Second-order bounds on the C4–C9 π bond order in isatin

Isatin, C₈H₅NO₂, has the SMILES O=C1Nc2ccccc2C1=O, whose order numbers its heavy atoms. It is held planar, with these (y, z) in Å: O1 (0.71, 3.67), C2 (0.45, 2.49), N3 (1.35, 1.43), C4 (0.71, 0.19), C5 (1.28, −1.08), C6 (0.40, −2.18), C7 (−0.99, −2.02), C8 (−1.54, −0.74), C9 (−0.69, 0.36), C10 (−0.96, 1.80), O11 (−2.01, 2.41). Hydrogens lie on the outer bisectors, with N–H = 1.01 Å and C–H = 1.09 Å. Ĥ is the Coulomb Hamiltonian of 8 of its 12 valence π electrons (68 electrons in all are frozen) in 8 orbitals: π₃² π₄² π₅² π₆² of Hartree–Fock (RHF) in 6-31G, and the lowest 4 of the 5 virtual π combinations closest to the STO-3G space. Its rounded integrals define a finite-basis problem, not the continuum one. Energies are in Eh, with totals counted from E(RHF) = −509.824 Eh. The Fock levels are π₃ −0.537 (25% on O11), π₄ −0.464, π₅ −0.374 (27% on C5), π₆ −0.335 (27% on C7), π₇ 0.094 (22% each on C10 and O11), π₈ 0.193 (29% on C8), π₉ 0.233 (22% on C7) and π₁₀ 0.324 (28% each on C10 and C2). Percentages are uncertified weights of orbitals on atoms and, below, of vectors in excitations i → a of the RHF determinant (only the largest are listed).

ψ is the lowest of 1764 ¹A′ states (in Cs), and A is the C4–C9 π bond order, ½(u†v + v†u) summed over spin, for their atomic p_x orbitals u and v. Operators are projected on these states. Atomic orbitals are the valence STO-3G functions, projected on all valence π orbitals, inactive ones included, and Löwdin-orthogonalized. Enclose ⟨A⟩ in ψ with a width quadratic in the error of the trial states φ: configuration interaction truncated by excitation rank. A sharp floor under the second level may be used. Bounds are rounded outwards. Widths are taken from the printed bounds; other table entries, intermediate steps and diagnostics use unrounded values.

As exceptions, shares of the width and ratios quoted in the text come from the printed numbers. The bound s on the sine of φ's angle to ψ is rounded up.

The one-electron matrix of A has the rounded eigenvalues −0.309, 0 (×6), 0.357, and the frozen electrons add 0.259. Filling the unrounded ones from either end with 4 pairs gives A₋ = −0.36 ≤ A ≤ A₊ = 0.98. The second ¹A′ level (77% π₆ → π₇), rounded down, is β = 0.178. A verified Cholesky factorization of Ĥ − β plus a rank-one term proves that only ψ lies below it (this step needs the whole matrix, and is not timed below). Let E and a be the means in φ, r = (Ĥ − E)φ, σ = ‖r‖ and f = (A − a)φ. By Temple and Eckart, the sine of φ's angle to ψ is at most s = σ/√(σ² + (β − E)²).

For x ⊥ φ, subtracting [Ĥ, |x⟩⟨φ| − |φ⟩⟨x|] from A leaves ⟨A⟩ unchanged since ψ is an eigenstate (the hypervirial theorem). In φ, the mean becomes a′ = a − 2⟨r, x⟩ and the spread ρ = ‖f − Kx‖, where K is Ĥ − E projected off φ. Splitting ψ along and across φ then puts ⟨A⟩ between a′ ∓ 2sρ + s²(A∓ − a′ ∓ 2σ‖x‖), and solving Kx ≈ f removes the term linear in s.

CISDTQ5 has E = −0.0586 and σ = 0.009938, so s = 0.009938/√(0.009938² + 0.2366²) ≈ 0.0420. It has a = 0.56792, ‖f‖ = 0.3364 and ⟨r, f⟩ = 1.37×10⁻⁶. On f, K has mean 0.42988 and root mean square 0.47384, so the best multiple is x = (0.42988/0.47384²) f = 1.91 f, with ρ = 0.3364×√(1 − (0.42988/0.47384)²) ≈ 0.14. With x minimizing ρ among m vectors f, Kf, …:
m | ms | ρ | ‖x‖ | a′ | 2sρ | lower | upper
0 | – | 0.336 | 0 | 0.56792 | 0.0282 | 0.538 | 0.597
1 | 8 | 0.141 | 0.644 | 0.56791 | 0.0119 | 0.554 | 0.581
2 | 15 | 0.0689 | 0.850 | 0.56776 | 0.00578 | 0.560 | 0.575
4 | 24 | 0.0234 | 0.946 | 0.56789 | 0.00196 | 0.5642 | 0.5707
8 | 34 | 0.00330 | 0.968 | 0.56788 | 0.000277 | 0.5659 | 0.5690
16 | 49 | 6.43×10⁻⁵ | 0.969 | 0.56788 | 5.40×10⁻⁶ | 0.5662 | 0.5687

At m = 16 the bounds are 0.56788 − 5.40×10⁻⁶ − 0.00176×(0.928 + 0.019) and 0.56788 + 5.40×10⁻⁶ + 0.00176×(0.412 + 0.019). The two terms in ρ are then 0.43% of the width, against 96% at m = 0. The last x is 24% π₆ → π₈, 18% π₅ → π₇ and 18% π₅ → π₉, and its largest contributions to a′ − a are −5.8×10⁻⁶ (π₄² π₅² π₆² → π₇² π₈² π₉²), −5.0×10⁻⁶ (π₃² π₅² π₆² → π₇² π₈² π₉²) and −4.5×10⁻⁶ (π₃ π₄ π₅² π₆² → π₇² π₈² π₉ π₁₀).

Diagonalization gives 0.567870, from which these errors are counted. Each row uses the first m within 15% of its best width (before clipping to A's range), and the last column divides its width by 0.0117, the distance from RHF's 0.5796 to the uncertified true 0.5679 (A₋ or A₊ marks a bound no better than that):
φ | dimension | σ | s | error of a | of the last a′ | width at m = 0 | m used | lower | upper | relative width
RHF | 1 | 0.219 | 0.776 | 0.012 | 0.017 | 1.3 | 2 | A₋ | A₊ | 110
CISD | 153 | 0.0692 | 0.285 | 0.0020 | 0.00091 | 0.50 | 8 | 0.48 | 0.62 | 12
CISDT | 569 | 0.0641 | 0.265 | 0.0019 | 0.00068 | 0.46 | 8 | 0.49 | 0.61 | 10
CISDTQ | 1195 | 0.0116 | 0.0490 | 5.1×10⁻⁵ | 1.2×10⁻⁵ | 0.070 | 16 | 0.5655 | 0.5690 | 0.30
CISDTQ5 | 1611 | 0.00994 | 0.0420 | 4.6×10⁻⁵ | 8.1×10⁻⁶ | 0.059 | 16 | 0.5662 | 0.5687 | 0.21
CISDTQ56 | 1747 | 0.000851 | 0.00360 | 2.8×10⁻⁷ | 3.7×10⁻⁸ | 0.0049 | 16 | 0.567857 | 0.567876 | 0.0016

From CISD to CISDTQ56, s falls 79-fold, the plain width 100-fold and the corrected one 7400-fold. The RHF value, 0.57961904, is first excluded by CISDTQ, and CISDTQ56 proves that correlation in this space lowers ⟨A⟩ by 0.011743 to 0.011763. Of the uncertified shift, −0.0117, changes of occupation (chiefly π₅ −0.056, π₆ −0.051, π₇ +0.049, π₈ +0.050 and π₉ +0.040) supply −0.0119. The other 0.0002 is off-diagonal, A_pq times the density matrix, with its largest terms from π₆–π₈ (2×0.0935×0.0185 ≈ 0.0035), π₅–π₈ (2×0.0772×(−0.0180) ≈ −0.0028) and π₅–π₉ (2×0.106×0.0112 ≈ 0.0024).